BN¹¹⁺ at a bond length of 2, lowest δ state: a moment bootstrap for the energy, and which identities to add

An electron moves around two fixed nuclei on the z axis: A, of charge 7, at z = −1, and B, of charge 5, at z = 1. Its distances are a from A and b from B. E is the lowest level with angular momentum 2 about the z axis. In atomic units, without the constant Coulomb energy between A and B,
  H = −∇²/2 + V, with V = −7/a − 5/b.
A large variational calculation gives E ≈ −5.05141 (computed), and the continuum for this symmetry starts at 0. The task is to prove a lower bound without a basis set.

Use the prolate spheroidal coordinates λ = (a + b)/2 and μ = (a − b)/2, and let p = λ² − μ², so that λ ≥ 1, −1 ≤ μ ≤ 1 and V = 2μ/p − 12λ/p. The lowest state is unique and has no nodes beyond those that its symmetry forces, so it is χ times a function of λ and μ, where χ = (x + iy)². As ∇²χ = 0, ∇²(χf) = χΔf, where Δf = ∇²f + 2∇χ·∇f/χ. Then
  |∇λ|² = (λ² − 1)/p, |∇μ|² = (1 − μ²)/p, ∇λ·∇μ = 0, Δλ = 6λ/p, Δμ = −6μ/p.

Let ψ be the lowest state, ⟨X⟩ the mean of X with weight |ψ|², and g = ∇ ln(ψ/χ). For any function f, ⟨f(H − E)⟩ = 0, which after integrating by parts reads
  ⟨f|g|²/2 + f(V − E) − Δf/4⟩ = 0.
For any vector field Y, integrating by parts gives
  ⟨Y·g + div Y/2⟩ = 0,
where div includes the weight |χ|², so that div(h∇v) = ∇h·∇v + hΔv. Here Y and ∇f must stay bounded near the charges, have no jumps, and grow at most like a power, so that no boundary term is left. The bootstrap keeps a few of these identities, forgets that they come from a wave function, and allows any probability distribution of the configuration and of g that satisfies them. The bound is the lowest energy of any allowed distribution. An identity that this distribution already satisfies can't improve it alone. One that it violates may not either, if other distributions tie with it. To prove a bound, add the identities with multipliers, so that f and Y become sums. Completing the square in g gives
  ⟨f(V − E) − Δf/4 + div Y/2 − |Y|²/(2f)⟩ ≤ 0, provided that f ≥ 0.
So if the function in these brackets is nowhere negative with E₀ in place of E, then (E − E₀)⟨f⟩ ≥ 0, and E ≥ E₀. “Proved” means that this was verified rigorously for all configurations by Bernstein subdivision. Proved bounds are rounded down, and the gaps and their percentages come from the bounds and E as printed. Limits are for ε → 0⁺, and a vanishing probability can still add to a mean that is large there. The distributions are rounded, so they meet even the kept identities only to within about 3% of their terms.

Each round scans a list of 19 simple identities for single additions, taking each f with its matching Y. It also looks for groups, by adding all the identities up to some degree and, if they gain, dropping the least useful in turn. It sets aside additions that gain too little, are numerically doubtful, or would bring more than 6 new identities or 17 in all. Of the rest it keeps the one with the largest estimate of ln(old gap/new gap)/(n + 1), even if another has a better bound. Here n is the number of identities added, and the gap is to the computed E. Any other additions shown are picked afterwards, and only if their bounds are worse and don't nearly tie. The tests on the distributions also come afterwards, and play no part in the choice.

Start with (1) and (2):
  (1) f = 1: ⟨|g|²⟩/2 + 2⟨μ/p⟩ − 12⟨λ/p⟩ − E = 0.
  (2) Y = ∇λ: ⟨∇λ·g⟩ + 3⟨λ/p⟩ = 0.
With f = 1 and Y = 4.67∇λ, E ≥ −11 is proved, which leaves a gap of 5.9 to the computed E.
The allowed distribution with the lowest energy is about this one (computed), which no wave function has:
  probability 1 at λ = 1/ε + 1, μ = 0 (far away, in the midplane), with g = −4.67∇λ
  probability 3.1ε at λ = 1, μ = ε − 1 (at A), with g = −4.67∇λ

Round 1. Some of the candidate identities, tested on this distribution with E = −11:
  (3) Y = μ∇λ: ⟨μ∇λ·g⟩ + 3⟨λμ/p⟩ = 0.
    Here the left side is 0 − 4.65 ≈ −4.65.
  (4) Y = μ∇μ: ⟨μ∇μ·g⟩ + ⟨1/p⟩/2 − 7⟨μ²/p⟩/2 = 0.
    Here the left side is 0 + 0.78 − 5.43 ≈ −4.65.
  (5) f = λ: ⟨λ|g|²⟩/2 − 3⟨λ/p⟩/2 − 12⟨λ²/p⟩ + 2⟨λμ/p⟩ − E⟨λ⟩ = 0.
    Here the left side tends to +∞.
  (6) Y = λ∇λ: ⟨λ∇λ·g⟩ + 7⟨λ²/p⟩/2 − ⟨1/p⟩/2 = 0.
    Here the left side tends to −∞.
Adding identities to those kept so far would give (computed):
  (3): no gain (meaning under about 1% of what is left to gain)
  (4): E ≥ −5.4
  (5) and (6): E ≥ −10.1
Keep (4). With f = 1 and Y = 3∇λ − 2.4μ∇μ, E ≥ −5.41 is proved, which leaves a gap of 0.36.
The allowed distribution with the lowest energy is about this one (computed), which no wave function has:
  probability 1 at λ = 1.62, μ = −0.53 (1.1 from A), with g = −3∇λ − 1.27∇μ

Round 2. Some of the candidate identities, tested on this distribution with E = −5.41:
  (3) as above.
    Here the left side is 1.10 − 1.10 ≈ 0.00.
  (7) Y = ∇μ: ⟨∇μ·g⟩ − 3⟨μ/p⟩ = 0.
    Here the left side is −0.390 + 0.678 ≈ 0.288.
  (5) as above.
    Here the left side is 5.5 − 1.0 − 13.4 − 0.7 + 8.8 ≈ −0.8.
  (6) as above.
    Here the left side is −3.37 + 3.92 − 0.21 ≈ 0.34.
Adding identities to those kept so far would give (computed):
  (3): no gain
  (7): E ≥ −5.18
  (5) and (6): E ≥ −5.38
Keep (7). With f = 1 and Y = 2.9∇λ + (0.9 − 1.49μ)∇μ, E ≥ −5.179 is proved, which leaves a gap of 0.13.
The allowed distribution with the lowest energy is about this one (computed), which no wave function has:
  probability 0.945 at λ = 1.65, μ = −0.49 (1.2 from A), with g = −2.9∇λ − 1.63∇μ
  probability 0.055 at λ = 1.64, μ = 1 (on the axis, 0.64 from B), with g = −2.9∇λ + 0.59∇μ

Round 3. Some of the candidate identities, tested on this distribution with E = −5.179:
  (8) f = μ: ⟨μ|g|²⟩/2 + 3⟨μ/p⟩/2 − 12⟨λμ/p⟩ + 2⟨μ²/p⟩ − E⟨μ⟩ = 0.
    Here the left side is −1.31 − 0.23 + 3.05 + 0.25 − 2.11 ≈ −0.35.
  (3) as above.
    Here the left side is 0.772 − 0.763 ≈ 0.009.
  (5) as above.
    Here the left side is 5.6 − 1.0 − 13.5 − 0.5 + 8.5 ≈ −0.9.
  (6) as above.
    Here the left side is −3.40 + 3.93 − 0.21 ≈ 0.32.
  (9) Y = μ²∇λ: ⟨μ²∇λ·g⟩ + 3⟨λμ²/p⟩ = 0.
    Here the left side is −0.616 + 0.613 ≈ −0.003.
  (10) Y = λ∇μ: ⟨λ∇μ·g⟩ − 3⟨λμ/p⟩ = 0.
    Here the left side is −0.778 + 0.763 ≈ −0.015.
Adding identities to those kept so far would give (computed):
  (3) and (8): E ≥ −5.118
  (5) and (6): E ≥ −5.156
  (9): no gain
  (10): no gain
Keep (3) and (8). Leaving one of them out would give, for example (computed):
  (8) alone: E ≥ −5.172
  (3) alone: no gain
With f = 1 − 0.35μ and Y = (2.86 − μ)∇λ + (0.79 − 1.8μ)∇μ, E ≥ −5.12 is proved, which leaves a gap of 0.069.
The allowed distribution with the lowest energy is about this one (computed), which no wave function has:
  probability 0.67 at λ = 1.66, μ = −0.54 (1.1 from A), with g = −2.86∇λ − 1.48∇μ
  probability 0.33 at λ = 1.65, μ = 0.4 (1.3 from B), with g = −2.86∇λ − 0.081∇μ

Round 4. Some of the candidate identities, tested on this distribution with E = −5.12:
  (11) f = μ²: ⟨μ²|g|²⟩/2 − ⟨1/p⟩/2 + 7⟨μ²/p⟩/2 − 12⟨λμ²/p⟩ + 2⟨μ³/p⟩ − E⟨μ²⟩ = 0.
    Here the left side is 0.78 − 0.20 + 0.35 − 1.99 − 0.07 + 1.27 ≈ 0.14.
  (9) as above.
    Here the left side is −0.500 + 0.497 ≈ −0.003.
  (10) as above.
    Here the left side is −0.488 + 0.476 ≈ −0.012.
  (5) as above.
    Here the left side is 5.1 − 1.0 − 13.2 − 0.3 + 8.5 ≈ −0.9.
  (6) as above.
    Here the left side is −3.31 + 3.85 − 0.20 ≈ 0.34.
Adding identities to those kept so far would give (computed):
  (9) and (11): E ≥ −5.107
  (10): no gain
  (5), (6) and (10): E ≥ −5.093
Keep (5), (6) and (10). Leaving one of them out would give, for example (computed):
  (5) and (6) alone: E ≥ −5.101
  (5) and (10) alone: no gain
With f = 1 + 0.627λ − 0.71μ and Y = (2.73 + 2λ − 2.4μ)∇λ + (−1.48 + 1.9λ − 3.6μ)∇μ, E ≥ −5.094 is proved, which leaves a gap of 0.043.
The allowed distribution with the lowest energy is about this one (computed), which no wave function has:
  probability 0.685 at λ = 1.64, μ = −0.54 (1.1 from A), with g = −3.03∇λ − 1.48∇μ
  probability 0.27 at λ = 1.5, μ = 0.37 (1.1 from B), with g = −2.89∇λ − 0.023∇μ
  probability 0.041 at λ = 3, μ = 1 (on the axis, 2.0 from B), with g = −2.92∇λ − 0.29∇μ
  probability 0.004 at λ = 1, μ = 0.3 (between A and B, 0.70 from B), with g = −2.84∇λ + 0.47∇μ
  probability 0.069ε at λ = 1/ε + 1, μ = 0 (far away, in the midplane), with g = −3.19∇λ − 3.03∇μ

Round 5. Some of the candidate identities, tested on this distribution with E = −5.094:
  (12) Y = λμ∇λ: ⟨λμ∇λ·g⟩ + 7⟨λ²μ/p⟩/2 − ⟨μ/p⟩/2 = 0.
    Here the left side is 0.680 − 0.914 + 0.050 ≈ −0.184.
  (13) f = λμ: ⟨λμ|g|²⟩/2 + 2⟨λμ²/p⟩ − 12⟨λ²μ/p⟩ − E⟨λμ⟩ = 0.
    Here the left side is −1.26 + 0.36 + 3.13 − 1.69 ≈ 0.54.
  (9) as above.
    Here the left side is −0.609 + 0.536 ≈ −0.073.
  (14) f = λ³: ⟨λ³|g|²⟩/2 + 3⟨λ/p⟩/2 − 6⟨λ³/p⟩ − 12⟨λ⁴/p⟩ + 2⟨λ³μ/p⟩ − E⟨λ³⟩ = 0.
    Here the left side tends to +∞.
  (15) Y = λ³∇λ: ⟨λ³∇λ·g⟩ + 9⟨λ⁴/p⟩/2 − 3⟨λ²/p⟩/2 = 0.
    Here the left side tends to −∞.
  (16) Y = λμ∇μ: ⟨λμ∇μ·g⟩ + ⟨λ/p⟩/2 − 7⟨λμ²/p⟩/2 = 0.
    Here the left side is 0.264 + 0.340 − 0.625 ≈ −0.021.
Adding identities to those kept so far would give (computed):
  (12): no gain
  (12) and (13): E ≥ −5.091
  (9): E ≥ −5.088
  (14) and (15): E ≥ −5.073
  (16): E ≥ −5.088
Keep (14) and (15). Leaving one of them out would give, for example (computed):
  (14) alone: E ≥ −5.074
With f = 1 − 0.105λ − 0.334μ + 0.0154λ³ and Y = (2.472 − 0.06λ − μ + 0.04λ³)∇λ + (0.375 + 0.2λ − 1.63μ)∇μ, E ≥ −5.074 is proved, which leaves a gap of 0.023.
The allowed distribution with the lowest energy is about this one (computed), which no wave function has:
  probability 0.44 at λ = 1.49, μ = −0.54 (0.95 from A), with g = −2.84∇λ − 1.45∇μ
  probability 0.25 at λ = 2.2, μ = −0.5 (1.7 from A), with g = −2.97∇λ − 1.48∇μ
  probability 0.18 at λ = 1.37, μ = 0.41 (0.96 from B), with g = −2.74∇λ + 0.025∇μ
  probability 0.13 at λ = 2.38, μ = 0.45 (1.9 from B), with g = −3∇λ − 0.15∇μ

Round 6. Some of the candidate identities, tested on this distribution with E = −5.074:
  (11) as above.
    Here the left side is 0.78 − 0.21 + 0.36 − 1.98 − 0.07 + 1.26 ≈ 0.14.
  (9) as above.
    Here the left side is −0.496 + 0.494 ≈ −0.002.
  (17) Y = λ³∇μ: ⟨λ³∇μ·g⟩ − 3⟨λ³μ/p⟩ = 0.
    Here the left side is −1.45 + 1.33 ≈ −0.12.
  (12) as above.
    Here the left side is 0.821 − 0.923 + 0.048 ≈ −0.054.
Adding identities to those kept so far would give (computed):
  (9) and (11): E ≥ −5.0611
  (17): E ≥ −5.0714
  (12): E ≥ −5.0715
Keep (9) and (11). Leaving one of them out would give, for example (computed):
  (11) alone: E ≥ −5.0705
  (9) alone: no gain
With f = 1 + 0.028λ − 0.2436μ + 0.12μ² + 0.006λ³ and Y = (2.495 + 0.33λ − 0.74μ + 0.32μ² + 0.01λ³)∇λ + (0.605 + 0.2λ − 1.638μ)∇μ, E ≥ −5.0614 is proved, which leaves a gap of 0.010.
One more round was tried, but did not end in a better proved bound.

With 13 identities, the gap is 0.17% of the first one, and 0.20% of the binding energy.